Stability against breakup of charges (+2, +2, −1, −1, −2) of masses (10, 10, 2, 1.5, 1)

Five point charges move in continuous three-dimensional space, with H = Σ pᵢ²/2mᵢ + Σᵢ<ⱼ qᵢqⱼ/rᵢⱼ and ħ = 1. Particles 1 to 5 have charges +2, +2, −1, −1, −2 and masses 10, 10, 2, 1.5, 1. E is the bottom of the spectrum, at zero total momentum, with identical particles symmetric in space. Labels such as 13 name groups of particles. Is there a bound state, and by how much?

All bounds are rounded outwards (lower ones down, upper ones up), with T rounded up. Percentages come from the printed numbers and, except the first trial function's, are rounded down.

By the HVZ theorem the continuum starts at the lowest breakup into two fragments. A trial energy proves binding only against lower bounds on those. A fragment with no attraction counts as 0, and a pair with attraction −g/r and ν = 1/mᵢ + 1/mⱼ has −g²/(2ν). Triples are bounded below by a verified local energy (Barta) or by their pairs, and quadruples by a splitting into triples. Upper bounds come from Gaussians or from their own breakups. Rounded outwards:
13, 23: g = 2, ν = 0.6, energy [−3.3334, −3.3333]
14, 24: g = 2, ν = 23/30, energy [−2.6087, −2.6086]
15, 25: g = 4, ν = 1.1, energy [−7.2728, −7.2727]
123: [−3.3378, −3.3333], not shown to be below its pair 13
124: [−2.6128, −2.6086], not shown to be below its pair 14
125: [−8.0524, −8.0287], at least 10% below its pair 15
134, 234: [−4.3446, −4.3348], at least 30% below its pair 13
135, 235: [−7.2869, −7.2727], not shown to be below its pair 15
145, 245: [−7.2851, −7.2727], not shown to be below its pair 15
1234: [−6.0289, −5.9420]
1235: [−12.8893, −11.3538]
1245: [−12.0258, −10.6633]
1345, 2345: [−7.3195, −7.2727]

The breakups, up to symmetry, are:
fragments | their charges | energy
134 + 25 | 0, 0 | [−11.6174, −11.6075]
1235 + 4 | +1, −1 | [−12.8893, −11.3538]
1245 + 3 | +1, −1 | [−12.0258, −10.6633]
145 + 23 | −1, +1 | [−10.6185, −10.6060]
135 + 24 | −1, +1 | [−9.8956, −9.8813]
125 + 34 | +2, −2 | [−8.0524, −8.0287]
1345 + 2 | −2, +2 | [−7.3195, −7.2727]
1234 + 5 | +2, −2 | [−6.0289, −5.9420]
123 + 45 | +3, −3 | [−3.3378, −3.3333]
124 + 35 | +3, −3 | [−2.6128, −2.6086]
345 + 12 | −4, +4 | 0
The threshold is in [−12.8893, −11.6075]. If the lowest breakup has oppositely charged fragments, their 1/r tail binds them. So it's enough to get below the breakups whose fragments aren't oppositely charged, which lie at or above −11.6174 (134 + 25).

A first trial function is exp(−Σ aᵢⱼrᵢⱼ²), with a₁₃ = a₂₃ = 1.1, a₁₄ = a₂₄ = 0.48, a₁₅ = a₂₅ = 1.7 and the rest zero. Its kinetic energy is (3/2)Σaν ≈ (3/2)(2 × 1.1 × 0.6 + 2 × 0.48 × 23/30 + 2 × 1.7 × 1.1) ≈ 8.69. Each ⟨1/r⟩ is √(8/(πΩ)), where Ω is the pair's resistance in a network of conductances aᵢⱼ: Ω₁₂ = 0.6098, Ω₁₃ = Ω₂₃ = 0.6070, Ω₁₄ = Ω₂₄ = 1.194, Ω₁₅ = Ω₂₅ = 0.4466, Ω₃₄ = 1.496, Ω₃₅ = 0.7487, Ω₄₅ = 1.336. The potential energy is 4 × 2.044 − 4 × 2.048 − 4 × 1.460 − 8 × 2.388 + 1.305 + 2 × 1.844 + 2 × 1.381 ≈ −17.21. The total, about −8.52, is 34% short of −12.8893.

Sums of such Gaussians, symmetrized and with every aᵢⱼ locally optimized as a random search adds terms, under a growing cap on their widths, give in ball arithmetic the upper bounds U. Margins are relative, and rounded down.
Gaussians | U | margin below −12.8893 | below −11.6075 (no proof) | seconds
1 | −9.77 | −24.3% | −15.9% | 0.03
4 | −11.37 | −11.8% | −2.05% | 0.2
12 | −12.22 | −5.20% | 5.27% | 0.6
35 | −12.4938 | −3.07% | 7.63% | 1.9
100 | −12.5606 | −2.56% | 8.21% | 5.2
300 | −12.5729 | −2.46% | 8.31% | 24

U first passes −11.6174 with 12 Gaussians, so the system is bound. But U doesn't get below −12.8893, so no least binding energy is proved. A separate splitting of H into triples gives E ≥ −16.782, so the binding energy is at most 5.18.

In the last trial state (⟨1/r⟩ is rounded so as to raise the energy, and ⟨r⟩ is uncertified):
pairs | qᵢqⱼ | ⟨1/r⟩ | ⟨r⟩ | ⟨r⟩ of the pair alone
12 | +4 | 1.8044 | 0.639 | –
13, 23 | −2 | 2.4333 | 0.617 | 0.450
14, 24 | −2 | 1.8840 | 0.791 | 0.575
15, 25 | −4 | 2.8556 | 0.534 | 0.413
34 | +1 | 1.4225 | 0.940 | –
35 | +2 | 1.7091 | 0.767 | –
45 | +2 | 1.4555 | 0.914 | –
Its potential energy is thus V ≤ −25.144, and its kinetic energy is found to be T ≤ 8.6081/m₁ + 8.6081/m₂ + 4.6077/m₃ + 2.4540/m₄ + 6.9115/m₅. For other masses the same state, best dilated, gives E ≤ −V²/(4T). That proves binding if it's below each breakup whose fragments don't have opposite charges, since a 1/r tail binds any that do. For a fragment of three or more, lighter particles keep the lower bound, and ones f times as heavy at worst multiply it by f. For example:
change | T | E ≤ | those breakups ≥ | verdict
m₁ × 0.8 | 12.789 | −12.358 | −11.618 (134 + 25) | bound
m₁ × 1.25 | 12.401 | −12.745 | −12.704 (134 + 25) | bound
m₃ × 0.8 | 13.149 | −12.020 | −11.618 (134 + 25) | bound
m₃ × 1.25 | 12.113 | −13.048 | −12.704 (134 + 25) | bound
m₄ × 0.8 | 12.982 | −12.174 | −11.618 (134 + 25) | bound
m₄ × 1.25 | 12.246 | −12.906 | −12.704 (134 + 25) | bound
m₅ × 0.8 | 14.301 | −11.052 | −10.271 (134 + 25) | bound
m₅ × 1.25 | 11.191 | −14.123 | −13.234 (134 + 25) | bound
m₁ and m₂ × 0.8 | 13.004 | −12.154 | −11.456 (134 + 25) | bound
m₁ and m₂ × 1.25 | 12.229 | −12.924 | −12.839 (134 + 25) | bound